Building the Kantorovich potential of six electrons on 12 sites of a square lattice

A finite lattice model has six electrons, at most one per site. The sites are A (2,0), B (1,1), C (2,1), D (3,1), E (0,2), F (1,2), G (2,2), H (3,2), J (4,2), K (1,3), L (2,3), M (3,3):

      A
    B C D
  E F G H J
    K L M

The softened Coulomb pair energy 120/(r + 2) is rounded to w = 40, 35, 30, 28, 25, 24, 23, 20 at squared distances r² = 1, 2, 4, 5, 8, 9, 10, 16. The mean occupations are ρ = A 0.3, B 0.4, C 0.7, D 0.4, E 0.2, F 0.7, G 0.9, H 0.7, J 0.2, K 0.4, L 0.7, M 0.4. A plan is a mixture of configurations (lists of occupied sites) with these means, and V is the least mean repulsion of any plan. No quantum state with these occupations has less.

The pair energies are
   B  C  D  E  F  G  H  J  K  L  M
A 35 40 35 25 28 30 28 25 23 24 23
B    40 30 35 40 35 28 23 30 28 25
C       40 28 35 40 35 28 28 30 28
D          23 28 35 40 35 25 28 30
E             40 30 24 20 35 28 23
F                40 30 24 40 35 28
G                   40 30 35 40 35
H                      40 28 35 40
J                         23 28 35
K                            40 30
L                               40

Given any potential u on the sites, call a configuration's repulsion minus its sum of u its net energy. If c is the lowest of the 924 net energies, averaging gives V ≥ c + Σ u_i ρ_i. Start from the Hartree potential Σ_{j≠i} w_ij ρ_j, rounded: u = A 167, B 183, C 184, D 183, E 169, F 182, G 189, H 182, J 169, K 179, L 179, M 179. The lowest is BDEJKM, with c = 422 − 183 − 183 − 169 − 169 − 179 − 179 = −640, so V ≥ −640 + 1086.3 = 446.3.

If every lowest configuration has at most k electrons in a set S, but ρ(S) > k, raising u on S by δ gains δ(ρ(S) − k), until a fuller configuration ties. Each step scans many sets for an S with a large gain. It lists the configurations that are lowest, then one that ties with them soonest and its present net energy.
1. S = CFGHL has ρ = 3.7 but gets none from BDEJKM. ACEJKM has 1 there, at 414 − 167 − 184 − 169 − 169 − 179 − 179 = −633, so δ = 7. Now u = (167, 183, 191, 183, 169, 189, 196, 189, 169, 179, 186, 179), c = −640, V ≥ 472.2.
2. S = ABCDFGHKLM has ρ = 5.6 but gets 4 from ACEJKM, BDEJKM. ABGJKM has 5 there, at 437 − 167 − 183 − 196 − 169 − 179 − 179 = −636, so δ = 4. Now u = (171, 187, 195, 187, 169, 193, 200, 193, 169, 183, 190, 183), c = −656, V ≥ 478.6.
3. S = CFGHL has ρ = 3.7 but gets at most 2 from ABGJKM, ACEHKM, ACEJKM, ACFJKM, ADEGKM, BDEHKM, BDEJKM, BDFJKM. ACFHKM has 3 there, at 464 − 171 − 195 − 193 − 193 − 183 − 183 = −654, so δ = 2. Now u = (171, 187, 197, 187, 169, 195, 202, 195, 169, 183, 192, 183), c = −660, V ≥ 482.
4. S = FGKL has ρ = 2.7 but gets at most 2 from ACEHKM, ACFHKM, ACFJKM. ACFJKL has 3 there, at 451 − 171 − 197 − 195 − 169 − 183 − 192 = −656, so δ = 4. Now u = (171, 187, 197, 187, 169, 199, 206, 195, 169, 187, 196, 183), c = −668, V ≥ 484.8.
5. S = CDGH has ρ = 2.7 but gets at most 2 from ACFHKM, ACFJKL, ACFJKM, ADFGKM, ADFHKL, ADFJKL, BDFJKL, CDFJKL. BCDHKL has 3 there, at 485 − 187 − 197 − 187 − 195 − 187 − 196 = −664, so δ = 4. Now u = (171, 187, 201, 191, 169, 199, 210, 199, 169, 187, 196, 183), c = −676, V ≥ 487.6.
6. S = GHLM has ρ = 2.7 but gets at most 2 from ACFHKM, ADFGKM, ADFHKL, BCDHKL, CDEFHL, CDEGKM, CDEHKL, CDFHKL, CDFJKL. BDEGHL has 3 there, at 479 − 187 − 191 − 169 − 210 − 199 − 196 = −673, so δ = 3. Now u = (171, 187, 201, 191, 169, 199, 213, 202, 169, 187, 199, 186), c = −682, V ≥ 489.7.
7. S = BCFG has ρ = 2.7 but gets at most 2 from ACFHKM, ADFGKM, ADFHKL, BCDHKL, BDEGHL, BDGHKL, CDEFHL, CDEGKM, CDEHKL, CDFHKL. CDFGKM has 3 there, at 497 − 201 − 191 − 199 − 213 − 187 − 186 = −680, so δ = 2. Now u = (171, 189, 203, 191, 169, 201, 215, 202, 169, 187, 199, 186), c = −686, V ≥ 491.1.
8. S = ACGJL has ρ = 2.8 but gets 2 from ACFHKM, ADFGKM, BCDHKL, BDEGHL, BDGHKL, CDEFHL, CDEGKM, CDFGKM, CDFHKL. BCGJKL has 4 there, at 478 − 189 − 203 − 215 − 169 − 187 − 199 = −684, so δ = 2/2 = 1. Now u = (172, 189, 204, 191, 169, 201, 216, 202, 170, 187, 200, 186), c = −688, V ≥ 491.9.
9. S = BCFGHLM has ρ = 4.5 but gets at most 4 from ACFHKM, ADFGKM, BCDHKL, BCGJKL, BCHJKL, BDEGHL, BDFGJL, BDGHKL, BDGJKL, CDEFHL, CDEGKM, CDEGLM, CDFGKM, CDFHKL. BCFHJL has 5 there, at 479 − 189 − 204 − 201 − 202 − 170 − 200 = −687, so δ = 1. Now u = (172, 190, 205, 191, 169, 202, 217, 203, 170, 187, 201, 187), c = −692, V ≥ 492.4.
10. S = ABCEFG has ρ = 3.2 but gets at most 3 from ACFHKM, BCDHKL, BCFHJL, BCGHKM, BCGJKL, BCHJKL, BDEGHL, BDFGHL, BDFGJL, BDGHKL, CDEFHL, CDEGLM, CDFGKM, CDFHKL. ACEGHL has 4 there, at 477 − 172 − 205 − 169 − 217 − 203 − 201 = −690, so δ = 2. Now u = (174, 192, 207, 191, 171, 204, 219, 203, 170, 187, 201, 187), c = −698, V ≥ 492.8.
11. S = EFGHJKLM has ρ = 4.2 but gets 4 from ACEGHL, ACFGHL, ACFGJL, ACFHKM, BCFHJL, BCGHKM, BCGJKL, BDEGHL, BDFGHL, BDFGJL, CDEFHL, CDEGLM, CDFGKM. AFGHKM has 5 there, at 478 − 174 − 204 − 219 − 203 − 187 − 187 = −696, so δ = 2. Now u = (174, 192, 207, 191, 173, 206, 221, 205, 172, 189, 203, 189), c = −706, V ≥ 493.2.

The lowest configurations can now be mixed into ρ, and such a plan attains the bound:
probability | configuration | repulsion | sum of u
0.2 | ACFGHL | 510 | 1216
0.2 | BDFGHL | 512 | 1218
0.1 | AFGHKM | 478 | 1184
0.1 | BCGHKM | 497 | 1203
0.1 | BCGJKL | 478 | 1184
0.1 | CDEGLM | 478 | 1184
0.1 | CDFGKM | 497 | 1203
0.1 | CEFHJL | 460 | 1166
Hence V = 0.2·510 + 0.2·512 + 0.1·478 + 0.1·497 + 0.1·478 + 0.1·478 + 0.1·497 + 0.1·460 = 493.2, which is 49.5 below the mean field, Σ_{i<j} w_ij ρ_i ρ_j = 542.7. Relative to that 49.5, the gap was 95% initially, 23% after step 3, 7.1% after step 6, 1.6% after step 9 and 0.81% after step 10.

Since c doesn't depend on ρ, the same u is a tangent bound for every other density:
charge moved | tangent bound | exact | an optimal plan
0.2 from D to F | 493.2 + 0.2·15 = 496.2 | 496.6 | 0.2 CEFGJL + 0.1 ABFGHL + 0.1 ACFGHL + 0.1 AFGHKM + 0.1 BCFHLM + 0.1 BCGHKL + 0.1 BDFGHL + 0.1 CDFGKM + 0.1 CFGHKM
0.2 from G to M | 493.2 − 0.2·32 = 486.8 | 487 | 0.2 AFGHKM + 0.2 BCFHJL + 0.2 CDEGLM + 0.1 ACFHKM + 0.1 BCGHKL + 0.1 BDFGHL + 0.1 CDFGLM
0.3 from A to M | 493.2 + 0.3·15 = 497.7 | 498.8 | 0.3 CFGHKM + 0.2 BDFGLM + 0.2 CEGHJL + 0.1 BCFHLM + 0.1 BDGHKL + 0.1 CDFGLM
0.4 from L to M | 493.2 − 0.4·14 = 487.6 | 488.9 | 1/6 BCGHKM + 2/15 ACFGHM + 2/15 BDFGJL + 0.1 ACFHKM + 0.1 BDFGHM + 1/15 AFGHKM + 1/15 CDEGLM + 1/15 CDFGKM + 1/15 CEFGHM + 1/15 CEGHJL + 1/30 CDFGLM